Nucleation of superconductivity at a surface in a stepped magnetic field

The linearized Ginzburg–Landau operator H = −∂²/∂x² + (−i∂/∂y − A(x))² acts in the continuum half-plane, with ∂ψ/∂x = ½ψ at x = 0. The field B = A′ is 0.5 for 0 < x < 1 and 1 for x > 1, and A(0) = 0. Enclose E, the bottom of the spectrum.

Bounds are rounded outwards (lower ones down, upper ones up), and the least values of G and the parabolas' minima are rounded down. Gaps come from the printed numbers.

Here A = ½x and x − 0.5 in turn. For ψ = e^(iky)f(x), the potential for f is (A − k)², with lowest level E(k).

From above, take f = 6 + x − x² on 0 < x < 3, and 0 elsewhere.
x | ∫f² | ∫f′² | ∫Af² | ∫A²f²
0 to 1 | 1141/30 | 1/3 | 1141/120 | 331/105
1 to 3 | 496/15 | 62/3 | 36 | 944/21
The best k is ⟨A⟩ ≈ 0.6401, with energy 0.2954 + 0.6766 − 0.4097 + 0.2532 (the last from the boundary), so E ≤ 0.816.

At k = 0.7, for any continuous F, expanding ∫(f′ + Ff)² ≥ 0 bounds E(k) by the least of G = F′ − F² + (A − 0.7)².
x | F | G | least
0 to 0.25 | −0.5 + 0.48x | 0.72 − 0.22x + 0.0196x² | 0.666
0.25 to 0.5 | −0.51 + 0.52x | 0.7499 − 0.1696x − 0.0204x² | 0.660
0.5 to 0.75 | −0.55 + 0.6x | 0.7875 − 0.04x − 0.11x² | 0.695
0.75 to 1 | −0.58 + 0.64x | 0.7936 + 0.0424x − 0.1596x² | 0.676
1 to 1.25 | −0.66 + 0.72x | 1.7244 − 1.4496x + 0.4816x² | 0.664
1.25 to 1.5 | −0.71 + 0.76x | 1.6959 − 1.3208x + 0.4224x² | 0.665
1.5 to 1.75 | −0.71 + 0.76x | 1.6959 − 1.3208x + 0.4224x² | 0.663
1.75 to 2 | −0.71 + 0.76x | 1.6959 − 1.3208x + 0.4224x² | 0.678
2 to 2.25 | −0.55 + 0.68x | 1.8175 − 1.652x + 0.5376x² | 0.663
2.25 to 2.5 | −0.19 + 0.52x | 1.9239 − 2.2024x + 0.7296x² | 0.662
above 2.5 | −1.39 + x | 0.5079 + 0.38x | 1.457
The boundary term has the right sign, as F(0) = −0.5 ≥ −0.5, so E(0.7) ≥ 0.660, against an uncertified estimate of 0.722.

Outside −2.5 ≤ k ≤ 3, |A − k| ≥ 2.5 for 0 ≤ x ≤ 1. Any zero of A − k then has 2.5 magnetic lengths of uniform field on each side. Cut out with Neumann ends, that oscillator starts above 0.98|B|, and the potential is higher everywhere else, so E(k) ≥ 0.98. In between, E(k) − k² is a minimum of functions linear in k, so it's concave and lies above its chords. Fine step potentials bound E(k) at each node:
k | E(k) ≥ | parabola below E back to the last node (rounded) | its minimum
−2.5 | 8.920 | – | –
0.3 | 0.798 | k² − 0.7007k + 0.9182 | 0.798 at 0.3
0.6 | 0.723 | k² − 1.1500k + 1.0530 | 0.722 at 0.58
0.7 | 0.722 | k² − 1.3100k + 1.1490 | 0.719 at 0.66
0.77 | 0.727 | k² − 1.3986k + 1.2110 | 0.722 at 0.7
1 | 0.772 | k² − 1.5743k + 1.3463 | 0.726 at 0.79
1.3 | 0.859 | k² − 2.0100k + 1.7820 | 0.771 at 1.01
1.9 | 0.976 | k² − 3.0050k + 3.0755 | 0.817 at 1.50
2.4 | 0.997 | k² − 4.2580k + 5.4562 | 0.923 at 2.13
3 | 0.999 | k² − 5.3967k + 8.1890 | 0.907 at 2.70
The weakest stretch, 0.6 to 0.7, gives E ≥ 0.719.

Finite elements at k = 0.658 give E ≤ 0.721494. Adding nodes where the bound is weakest, with each E(k) bounded to five places:
nodes | weakest k | lower | gap/max abs(B) | seconds
2 | 0.97 | −3.2 | 3.9 | 0.4
4 | 0.41 | 0.42 | 0.30 | 0.7
7 | 2.44 | 0.685 | 0.036 | 1
11 | 0.67 | 0.72122 | 2.7e-4 | 2
12 | 0.66 | 0.721404 | 9.0e-5 | 2
With 12 nodes, the parabolas stay above the unrounded upper bound outside [0.6, 0.67], so any minimizing k lies there.

At k = 0.658, ⟨x⟩ ≈ 1.04, ⟨(A − k)²⟩ ≈ 0.264 and E″ ≈ 1.1, and the regions hold 0.5128 and 0.4872 of the state (uncertified). The band dips at least 0.278 below the bulk Landau level 1.